A donor with three different masses

The masses along x, y and z are 1, 5/3 and 2.5. In effective atomic units H = ½p_x² + 0.3p_y² + 0.2p_z² − 1/r. Enclose E, the second level with odd parity under x → −x, even parity under y → −y and odd parity under z → −z, in the 3D continuum.

Bounds are rounded outwards (lower ones down, upper ones up). Gaps and percentages come from the printed numbers.

Lowering every inverse mass to 0.4 leaves a Coulomb level with n = 4, so E ≥ −1/(2·0.4·4²) ≥ −0.07813.

To prove E ≥ ε, show that H − ε has at most one negative eigenvalue. For a share t of the kinetic energy, write H − ε = [t(p² + λ²)/2 − 1/r] + W. The bracket is diagonal in the Sturmians, which are Coulomb functions with the common exponent λ and ⟨1/r⟩ = 1. Its entries are tλn − 1, with n = radial nodes + ℓ + 1, so only the first few are negative. W is a sum of squares ‖Xψ‖². Projecting each Xψ on a few Sturmians can only lower it, and leaves a finite matrix (Bazley–Fox).

Take t = 0.4, λ = 0.51 and ε = −0.05203, so that W = 0.3p_x² + 0.1p_y² + 0.00001. Drop the last term, which is positive. Let c₁ to c₈ be ψ's coefficients on (nℓ, abs(m)) = (3d, 1), (4d, 1), (5d, 1), (5g, 3), (5g, 1), (6d, 1), (6g, 3), (6g, 1). The bracket is nonnegative on all others, and on these it gives
  −0.388c₁² − 0.184c₂² + 0.02c₃² + 0.02c₄² + 0.02c₅² + 0.224c₆² + 0.224c₇² + 0.224c₈².
Projected on n ≤ 5, the term in p_x² adds
  0.19380(c₁ + (17√6/114)c₂ − 0.11485c₃ − (25√2/76)c₄ + 0.52749c₅ − (2√14/133)c₆ − (5√5/76)c₇ + 0.16681c₈)²
  + 0.20534(c₂ + (9√14/119)c₃ + (√3/102)c₄ − (√21/238)c₅ − (4√21/119)c₆ − (5√30/68)c₇ + 0.45666c₈)²
  + 0.13886(c₃ + (√42/108)c₄ − (√6/36)c₅ + (√6/4)c₆ + (√105/54)c₇ − (√15/18)c₈)²
  + 0.085000(c₄ + (√10/10)c₇)²
  + 0.085000(c₅ + (√10/10)c₈)²
  + 0.076500(c₆)²
  + 0.076500(c₇)²
  + 0.076500(c₈)².
The term in p_y² adds
  0.021250(c₁ + (2√6/15)c₂ − (√21/21)c₃ + √2 c₄ + (√14/7)c₅ − (√14/35)c₆ + (√5/5)c₇ + (√35/35)c₈)²
  + 0.020400(c₂ − (√21/14)c₆ + (√30/4)c₇ + (√210/28)c₈)².
The sum has the diagonal −0.173, 0.0699, 0.179, 0.190, 0.166, 0.360, 0.394, 0.370. Eliminating c₈ down to c₁ gives the pivots 0.370, 0.391, 0.356, 0.160, 0.177, 0.159, −0.0027, 0.690. With only one negative pivot, E ≥ −0.05203.

Now every square is projected on n ≤ N + 1 and ℓ ≤ max ℓ + 1. The upper bound is Rayleigh–Ritz's on n ≤ N, with its own λ, and both are checked in interval arithmetic.
N | max ℓ | functions | λ | t | lower | upper | gap/binding | seconds, given λ
4 | 3 | 2 | 0.5 | 0.4 | −0.0517 | −0.0454 | 0.13 | 0.07
5 | 4 | 5 | 0.5 | 0.39 | −0.0509 | −0.0465 | 0.090 | 0.04
7 | 6 | 14 | 0.5 | 0.39 | −0.04928 | −0.04881 | 0.0096 | 0.04
9 | 8 | 30 | 0.6 | 0.27 | −0.049098 | −0.049038 | 0.0012 | 0.05
12 | 11 | 70 | 0.6 | 0.27 | −0.0490715 | −0.04906867 | 5.8e-5 | 0.06
16 | 12 | 154 | 0.8 | 0.15 | −0.049069347 | −0.049069216 | 2.7e-6 | 0.1
22 | 14 | 336 | 0.8 | 0.15 | −0.0490692809 | −0.0490692743 | 1.3e-7 | 0.3
The binding energy obeys 0.0490692743 ≤ −E ≤ 0.0490692809, and relative gaps use its lower end. The earlier lower bounds fall short of the best upper one by 59% (heaviest mass) and 6.0% (the worked projection).

At N = 12 and ε = −0.0490715, W = 0.365p_x² + 0.165p_y² + 0.065p_z² + 0.0004715. Without the term in p_x², the bound is −0.087; without p_y², the bound is −0.0547; without p_z², the bound is −0.0573.

Keeping only the lowest angular momenta, at N = 12 and the same λ, with t searched afresh:
max ℓ | its weight in ψ at N = 22 (uncertified) | lower | upper
2 | 0.9376 | −0.0534 | −0.0455
4 | 0.0578 | −0.04945 | −0.04866
6 | 0.0043 | −0.049092 | −0.049035
8 | 2.7e-4 | −0.0490724 | −0.0490668

The best Ritz function's moments (uncertified) are ⟨1/r⟩ ≈ 0.0981, ⟨x²⟩ ≈ 96.8, ⟨y²⟩ ≈ 26.9, ⟨z²⟩ ≈ 77.0, ⟨p_x²⟩ ≈ 0.0456, ⟨p_y²⟩ ≈ 0.0223 and ⟨p_z²⟩ ≈ 0.0980.

Other levels, bounded the same way:
sector | level | lower | upper | level − E ≥ | ≤
even in x, even in y, even in z | 1 | −0.788937 | −0.788837 | −0.739868 | −0.739767
even in x, even in y, odd in z | 1 | −0.234201 | −0.234199 | −0.185132 | −0.185129
even in x, odd in y, even in z | 1 | −0.200920 | −0.200899 | −0.151851 | −0.151829
odd in x, even in y, odd in z | 1 | −0.085423 | −0.085417 | −0.036354 | −0.036347

Varying the mass along z:
mass along z | binding at least | at most
0.75 | 0.029617 | 0.029618
1.75 | 0.042467 | 0.042468
2.5 | 0.049069 | 0.049070
3.5 | 0.056009 | 0.056011